Bazley's projection for a perturbed oscillator in four dimensions

(a) A particle in four dimensions has H = −∇² + V with V = V₀ + P, V₀ = r² and P = 6/(r⁴ + r² + 1) (ħ²/2m = 1). E₀ is its lowest energy. Bound E₀ from below using only matrix elements of 1/P.
(b) As in (a), with V₀ = 4r².

Bounds are rounded outwards (lower ones down, upper ones up). Gaps and percentages come from the rounded numbers as printed.

(a) The ground state has no node, so work among radial states. Here ∇²ψ = ψ″ + 3ψ′/r, with weight r³.

With V₀ alone the levels are eₙ = 4n + 4, so E₀ ≥ 4. As P > 0, Cauchy–Schwarz gives P ≥ Σ|φᵢ⟩(M⁻¹)ᵢⱼ⟨φⱼ| over the first few eigenfunctions, with Mᵢⱼ = (φᵢ, φⱼ/P). This leaves all other levels unmoved. Here 1/P = r⁴/6 + r²/6 + 1/6. In units of ‖φ₀‖², integrals are averages over e^(−r²), with ⟨rⁿ⁺²⟩/⟨rⁿ⟩ = (n + 4)/2.

Start with φ₀ = e^(−r²/2):
  M₀₀ = ⟨1/6 + r²/6 + r⁴/6⟩ = 1/6 + 1/3 + 1 = 3/2
The lowest level moves to 4 + 2/3 = 14/3, which is under e₁ = 8 and so bounds E₀.

Add φ₁ = (1 − r²/2)e^(−r²/2), of energy 8 and squared norm 1/2:
  M₀₁ = ⟨1/6 + r²/12 + r⁴/12 − r⁶/12⟩ = 1/6 + 1/6 + 1/2 − 2 = −7/6
  M₁₁ = ⟨1/6 + r⁴/24 − r⁶/8 + r⁸/24⟩ = 1/6 + 1/4 − 3 + 5 = 29/12
On this span the operator is diag(e) + M⁻¹diag(‖φ‖²) = [[826/163, 42/163], [84/163, 1358/163]]. Its characteristic equation 163E² − 2184E + 6860 = 0 has no root below 5.02, which is under e₂ = 12 and so bounds E₀.

Add φ₂ = (1 − r² + r⁴/6)e^(−r²/2), of energy 12 and squared norm 1/3:
  M₀₂ = ⟨1/6 + r⁴/36 − 5r⁶/36 + r⁸/36⟩ = 1/6 + 1/6 − 10/3 + 10/3 = 1/3
  M₁₂ = ⟨1/6 − r²/12 + r⁴/36 − 11r⁶/72 + 7r⁸/72 − r¹⁰/72⟩ = 1/6 − 1/6 + 1/6 − 11/3 + 35/3 − 10 = −11/6
  M₂₂ = ⟨1/6 − r²/6 + r⁴/18 − r⁶/6 + 37r⁸/216 − 11r¹⁰/216 + r¹²/216⟩ = 1/6 − 1/3 + 1/3 − 4 + 185/9 − 110/3 + 70/3 = 61/18
On this span the operator is diag(e) + M⁻¹diag(‖φ‖²) = [[25894/4909, 2166/4909, 576/4909], [4332/4909, 42494/4909, 1020/4909], [1728/4909, 1530/4909, 59886/4909]]. Its characteristic equation 4909E³ − 128274E² + 1055996E − 2707992 = 0 has no root below 5.159, which is under e₃ = 16 and so bounds E₀.

Upper bound. Take ψ = (1 + r² + r⁴)φ with φ = e^(−r²), where the prefactor cancels the denominator of P. Averaging over the normalized φ², ⟨rⁿ⁺²⟩/⟨rⁿ⟩ = (n + 4)/4, so ⟨r²⟩ = 1, ⟨r⁴⟩ = 3/2, ⟨r⁶⟩ = 3, ⟨r⁸⟩ = 15/2 and ⟨r¹⁰⟩ = 45/2. Then
  norm = ⟨r⁸ + 2r⁶ + 3r⁴ + 2r² + 1⟩ = 15/2 + 6 + 9/2 + 2 + 1 = 21
  kinetic = ⟨4r¹⁰ − 8r⁸ + 4r⁶⟩ = 90 − 60 + 12 = 42
  potential = ⟨r¹⁰ + 2r⁸ + 3r⁶ + 8r⁴ + 7r² + 6⟩ = 45/2 + 15 + 9 + 12 + 7 + 6 = 143/2
and E₀ ≤ (42 + 143/2)/21 = 227/42 < 5.405.

So 5.159 ≤ E₀ ≤ 5.405, a gap of 20% of the shift that P causes (1.23). Numerically (uncertified) E₀ ≈ 5.2278. On the same scale the lower bounds 4.000, 4.666, 5.020 and 5.159 miss it by 100%, 46%, 17% and 5.6%, and the upper by 14%.

(b) With V₀ alone the levels are eₙ = 2(4n + 4), so E₀ ≥ 8. Here 1/P = r⁴/6 + r²/6 + 1/6. In units of ‖φ₀‖², integrals are averages over e^(−2r²), with ⟨rⁿ⁺²⟩/⟨rⁿ⟩ = (n + 4)/4.

Start with φ₀ = e^(−r²):
  M₀₀ = ⟨1/6 + r²/6 + r⁴/6⟩ = 1/6 + 1/6 + 1/4 = 7/12
The lowest level moves to 8 + 12/7 = 68/7, which is under e₁ = 16 and so bounds E₀.

Add φ₁ = (1 − r²)e^(−r²), of energy 16 and squared norm 1/2:
  M₀₁ = ⟨1/6 − r⁶/6⟩ = 1/6 − 1/2 = −1/3
  M₁₁ = ⟨1/6 − r²/6 − r⁶/6 + r⁸/6⟩ = 1/6 − 1/6 − 1/2 + 5/4 = 3/4
On this span the operator is diag(e) + M⁻¹diag(‖φ‖²) = [[484/47, 24/47], [48/47, 794/47]]. Its characteristic equation 47E² − 1278E + 8152 = 0 has no root below 10.21, which is under e₂ = 24 and so bounds E₀.

Add φ₂ = (1 − 2r² + 2r⁴/3)e^(−r²), of energy 24 and squared norm 1/3:
  M₀₂ = ⟨1/6 − r²/6 − r⁴/18 − 2r⁶/9 + r⁸/9⟩ = 1/6 − 1/6 − 1/12 − 2/3 + 5/6 = 1/12
  M₁₂ = ⟨1/6 − r²/3 + r⁴/9 − r⁶/6 + r⁸/3 − r¹⁰/9⟩ = 1/6 − 1/3 + 1/6 − 1/2 + 5/2 − 5/2 = −1/2
  M₂₂ = ⟨1/6 − r²/2 + 7r⁴/18 − 2r⁶/9 + 14r⁸/27 − 10r¹⁰/27 + 2r¹²/27⟩ = 1/6 − 1/2 + 7/12 − 2/3 + 35/9 − 25/3 + 35/6 = 35/36
On this span the operator is diag(e) + M⁻¹diag(‖φ‖²) = [[5266/503, 366/503, 90/503], [732/503, 8774/503, 228/503], [270/503, 342/503, 12354/503]]. Its characteristic equation 503E³ − 26394E² + 435952E − 2240688 = 0 has no root below 10.316, which is under e₃ = 32 and so bounds E₀.

Upper bound. Take ψ = (1 + r² + r⁴)φ with φ = e^(−7r²/4), where the prefactor cancels the denominator of P. Averaging over the normalized φ², ⟨rⁿ⁺²⟩/⟨rⁿ⟩ = (n + 4)/7, so ⟨r²⟩ = 4/7, ⟨r⁴⟩ = 24/49, ⟨r⁶⟩ = 192/343, ⟨r⁸⟩ = 1920/2401 and ⟨r¹⁰⟩ = 23040/16807. Then
  norm = ⟨r⁸ + 2r⁶ + 3r⁴ + 2r² + 1⟩ = 1920/2401 + 384/343 + 72/49 + 8/7 + 1 = 13281/2401
  kinetic = ⟨49r¹⁰/4 − 7r⁸/2 + 43r⁶/4 − 3r⁴/2 + 9r²/4⟩ = 5760/343 − 960/343 + 2064/343 − 36/49 + 9/7 = 7053/343
  potential = ⟨4r¹⁰ + 8r⁸ + 12r⁶ + 14r⁴ + 10r² + 6⟩ = 92160/16807 + 15360/2401 + 2304/343 + 48/7 + 40/7 + 6 = 624706/16807
and E₀ ≤ (7053/343 + 624706/16807)/(13281/2401) < 10.438.

So 10.316 ≤ E₀ ≤ 10.438, a gap of 5.2% of the shift that P causes (2.34). Numerically (uncertified) E₀ ≈ 10.3379. On the same scale the lower bounds 8.000, 9.714, 10.210 and 10.316 miss it by 100%, 27%, 5.5% and 0.94%, and the upper by 4.3%.